12 repelling beads joined by 18 springs

Classical beads a to l move in a plane. Each of the springs ab, ah, aj, bc, bd, be, de, dj, dk, ef, fg, fk, fl, gh, gk, hi, hj, jk has the energy r²/2, and each of the 66 pairs of beads adds 1/r, r being their distance. Springs can cross. Enclose the lowest energy E₀.

Bounds are rounded outwards (lower ones down, upper ones up), the best c down, and energies in other dimensions up. Unless stated otherwise, gaps come from the printed bounds.

For any w > 0, 1/r ≥ m(w) − wr²/2 with m = (3/2)w^(1/3), and equality at w = 1/r³. Giving each pair a weight w leaves Σ m(w) plus a quadratic form in the positions, with the matrix Ω = L − L(w), where L is the springs' graph Laplacian and L(w) that of the weights. So Ω ⪰ 0 proves E₀ ≥ Σ m(w).

Equal weights. The degrees are 3, 4, 1, 4, 3, 4, 3, 4, 1, 4, 4, 1, and det(λ − L) = λ(λ³ − 10λ² + 28λ − 20)(λ⁴ − 13λ³ + 55λ² − 83λ + 33)². Its lowest nonzero root, 0.61079, must cover the eigenvalue 12w of L(w), so w = 0.05089 (rounded down) and E₀ ≥ 36.68.

Paths. There are 18, 27, 15, 6 pairs at graph distances D = 1, 2, 3, 4. Try w = c/D³. By Cauchy–Schwarz a pair's r² is at most D times the sum of r² along a shortest path, so it loads each spring there by c/D², shared equally among such paths. The loads, divided by c, are
ab ef gh: 1 + 4/4 + (7/2)/9 + 2/16 = 2.5139
bc fl hi: 1 + 3/4 + 4/9 + 3/16 = 2.3819
ah be fg: 1 + 3/4 + 3/9 + 2/16 = 2.2083
bd dj dk fk hj jk: 1 + 3/4 + (11/6)/9 + (1/3)/16 = 1.9745
aj de gk: 1 + 2/4 + (5/6)/9 + (1/3)/16 = 1.6134
Loads up to 1 keep Ω ⪰ 0, so c ≈ 0.3978. The unrounded c gives m ≈ 1.1032, 0.5516, 0.3677, 0.2758 and E₀ ≥ 41.92. Testing Ω directly allows c = 0.5, for 45.24.

Free weights. E is convex in the Gram matrix of the beads, so its minimum in 11 dimensions is easy to find, and its unrounded distances give the best w, here rounded down.
pairs | D | r | w | m | r in 2D
ab ef gh | 1 | 1.555 | 0.265 | 0.9635 | 1.65
ah be fg | 1 | 1.405 | 0.36 | 1.0671 | 1.54
aj de gk | 1 | 1.103 | 0.745 | 1.3598 | 1.00
bc fl hi | 1 | 1.368 | 0.39 | 1.0959 | 1.36
bd fk hj | 1 | 1.211 | 0.562 | 1.2379 | 1.09
dj dk jk | 1 | 1.238 | 0.526 | 1.2108 | 1.18
ac el gi | 2 | 2.614 | 0.056 | 0.5739 | 2.67
ad ek gj | 2 | 1.669 | 0.215 | 0.8986 | 1.60
ae ag eg | 2 | 2.335 | 0.0785 | 0.6423 | 2.58
ai ce gl | 2 | 2.488 | 0.0648 | 0.6025 | 2.59
ak dg ej | 2 | 2.134 | 0.102 | 0.7008 | 2.13
bf bh fh | 2 | 2.744 | 0.0484 | 0.5466 | 2.91
bj df hk | 2 | 1.934 | 0.138 | 0.7751 | 1.88
bk dh fj | 2 | 2.318 | 0.0803 | 0.6471 | 2.27
cd ij kl | 2 | 2.495 | 0.0644 | 0.6012 | 2.43
af bg eh | 3 | 2.931 | 0.0397 | 0.5117 | 3.17
bi cf hl | 3 | 3.988 | 0.0157 | 0.3756 | 4.16
bl ch fi | 3 | 3.961 | 0.016 | 0.3780 | 4.13
cj dl ik | 3 | 3.217 | 0.03 | 0.4661 | 3.18
ck di jl | 3 | 3.668 | 0.0202 | 0.4085 | 3.62
al cg ei | 4 | 4.284 | 0.0127 | 0.3500 | 4.53
ci cl il | 4 | 5.075 | 0.00764 | 0.2954 | 5.26
Ω has the diagonal 0.983, 2.037, 0.315, 0.991, 0.983, 2.037, 0.983, 2.037, 0.315, 0.991, 0.991, 0.315, and exact elimination finds only the positive pivots 0.983, 1.49, 0.09, 0.862, 0.214, 0.607, 0.610, 0.578, 0.005, 0.03, 0.003. So E₀ ≥ 47.12. Weights of 14 digits (<0.01 s) give 47.15, and with the best of 150 descents in 2D,
47.15 ≤ E₀ ≤ 47.36.

Relative to the upper bound, the gap is 23% with equal weights, 11% with paths, 4.5% with the best c and 0.44% with free weights. The relaxed optimum spans 3 dimensions (numerically), with Σx² = 20.1, 20.1, 1.54 along its principal axes. The trial has Σx² = 22.1, 22.1. Of the gap, from unrounded values, 11.8% is the quadratic form Ω, and the tangents lose 88.2%, led by the rows of aj (18.8%), bd (18.5%) and ah (13.9%). The best energies found in 1D (61.15) and in 3D (47.16) obey the same bound.